A moment hierarchy for spins 1 on a triangulated polyhedron with 18 vertices

All 18 sites have spin s = 1. H = Σ J Sᵢ·Sⱼ over 48 bonds:
J = 1 on the path 1–2–…–18, 1–5, 1–7, 1–8, 2–4, 2–5, 2–8, 2–9, 3–9, 3–15, 4–13, 4–14, 4–15, 5–7, 5–13, 6–12, 6–13, 7–11, 7–12, 8–10, 8–11, 9–15, 9–17, 10–17, 11–17, 11–18, 12–16, 12–18, 13–16, 14–16, 15–17, 16–18
It has 3.9×10⁸ states and 12 site symmetries. Enclose its ground-state energy E₀.

Bounds are rounded outwards (lower ones down, upper ones up). Gaps and percentages come from the printed bounds.

Luttinger–Tisza. As a matrix, J + diag(μ) ⪰ 0 for μ = 2 on {1,3,6,10,14,18} and 3 on {2,4,5,7,8,9,11,12,13,15,16,17}. Then H + ½Σ μSᵢ² is a sum of squares, and E₀ ≥ −½Σ μ s(s+1) = −½(6×2×2 + 12×3×2) ≥ −48.000. With s² instead, unentangled states have ⟨H⟩ ≥ −24.000.

Or split H into solvable pieces and their symmetry images, and add up the minima. S(A) sums the spins on the sites A:
  0.25 S(1,2,5)² ≥ 0 [12 images]
  0.25 S(1,2,8)² ≥ 0; likewise S(2,3,9)², S(6,12,13)², S(8,9,10)², S(12,16,18)² and S(13,14,16)²
  0.25 S(1,5,7)² ≥ 0; likewise S(3,4,15)², S(4,14,15)², S(5,6,7)², S(10,11,17)² and S(11,17,18)²
  0.25 S(2,4,5)² ≥ 0; likewise S(4,5,13)², S(7,8,11)², S(7,11,12)², S(9,15,17)² and S(15,16,17)²
  0.25 S(2,8,9)² ≥ 0; likewise S(12,13,16)²
Pairs in several pieces get their full J: 2×0.5 = 1 on 1–2, 1–5, 2–4, 2–8, 4–5, 4–15 (and pairs equivalent by symmetry). Subtract the squares' s(s+1) terms, 24×2 = 48. So E₀ ≥ −48.

From above, couple spins of sizes a and b to c (a ⊗ b → c), step by step. In a coupled state Sᵢ acts as gᵢS(A) (projection theorem), with g = 1 at first. Joining A to B adds the energy K times the product S(A)·S(B), where K = Σ J gᵢgⱼ over the bonds between them:
  Align S(1,4,6,9,11,16) to 6: g = 1/6.
  Align S(2,7,10,13,15,18) to 6: g = 1/6.
  Align S(3,5,8,12,14,17) to 6: g = 1/6.
  S(1,4,6,9,11,16) with S(3,5,8,12,14,17), 6 ⊗ 6 → 6: product (42 − 42 − 42)/2 = −21, K = 16×1×(1/6)×(1/6) = 4/9, energy −28/3; g scales by 1/2 and 1/2.
  S(1,3,4,5,6,8,9,11,12,14,16,17) with S(2,7,10,13,15,18), 6 ⊗ 6 → 0: product (0 − 42 − 42)/2 = −42, K = 32×1×(1/12)×(1/6) = 4/9, energy −56/3.
So E₀ ≤ −28/3 − 56/3 = −28, with S = 0.

Matrix-product states of spin 0 keeping 10, 30, 100 and 300 multiplets (20 s) certify E₀ ≤ −29.002, −30.406, −30.807 and −30.864. From below, minimize ⟨H⟩ over moments that obey ⟨O†O⟩ ≥ 0 for O in a growing span of operators, and two commutator conditions that any ground state meets. Quadratics are Sᵢ·Sⱼ, Sᵢ×Sⱼ and the symmetric traceless tensors SᵢᵃSⱼᵇ (also with i = j). Gaps are relative to the best trial energy, −30.864:
  the identity and the 18 spins, which is Luttinger–Tisza with the best μ (20 moments, <0.1 s): E₀ ≥ −48.000, gap 56%
  + quadratics on the 48 bonds (371 moments, 0.2 s): E₀ ≥ −33.151, gap 7.4%
  + quadratics on 120 pairs within distance 2 (1060 moments, 2 s): E₀ ≥ −31.961, gap 3.6%
  + quadratics on all 153 pairs (1096 moments, 3 s): E₀ ≥ −31.853, gap 3.2%
  + ⟨[H, Sᵢ·Sⱼ×Sₖ]⟩ = 0 (1096 moments, 3 s): no gain at this precision
  + ⟨[O†, [H, O]]⟩ ≥ 0 (1096 moments, 13 s): E₀ ≥ −31.738, gap 2.8%
So −1.7633 ≤ E₀/18 ≤ −1.7146. Entanglement gains at least −24 + 30.864 = 6.864, and the enclosure's width, 0.874, is 13% of that.

The quadratics gain 16.147 in reaching −31.853. That bound falls to −33.468 (10% of the gain lost) without Sᵢ·Sⱼ, falls to −39.949 (50% of the gain lost) without Sᵢ×Sⱼ and barely changes without the tensors.

Uncertified mean ⟨Sᵢ·Sⱼ⟩ in the last relaxation (trial state in brackets), for 60 of the 153 pairs:
  distance 1: −0.713 (−0.679) on 12 pairs like 1–2, −0.732 (−0.710) on 12 pairs like 1–5, −0.591 (−0.577) on 12 pairs like 2–4, −0.611 (−0.608) on 6 pairs like 2–8, −0.654 (−0.656) on 3 pairs like 4–5, −0.561 (−0.548) on 3 pairs like 4–15
  distance 2: −0.374 (−0.441) on 6 pairs like 1–3
  distance 3: −0.448 (−0.452) on 6 pairs like 1–14
The pieces' gap of 56% arises as the trial state's unrounded correlations give 0.25 S(1,2,5)² ≈ 0.52 against 0, 0.25 S(1,2,8)² ≈ 0.52 against 0, 0.25 S(1,5,7)² ≈ 0.52 against 0, 0.25 S(2,4,5)² ≈ 0.59 against 0 and 0.25 S(2,8,9)² ≈ 0.59 against 0.

With ⟨H⟩ at most the trial energy, quadratics and commutators certify that in any ground state ⟨Sᵢ·Sⱼ⟩, averaged over the 3 pairs like 4–15, is in [−1.159, 0.088], which leaves its sign open. Likewise S(S+1) ≤ 5.7, so the total spin is at most 1.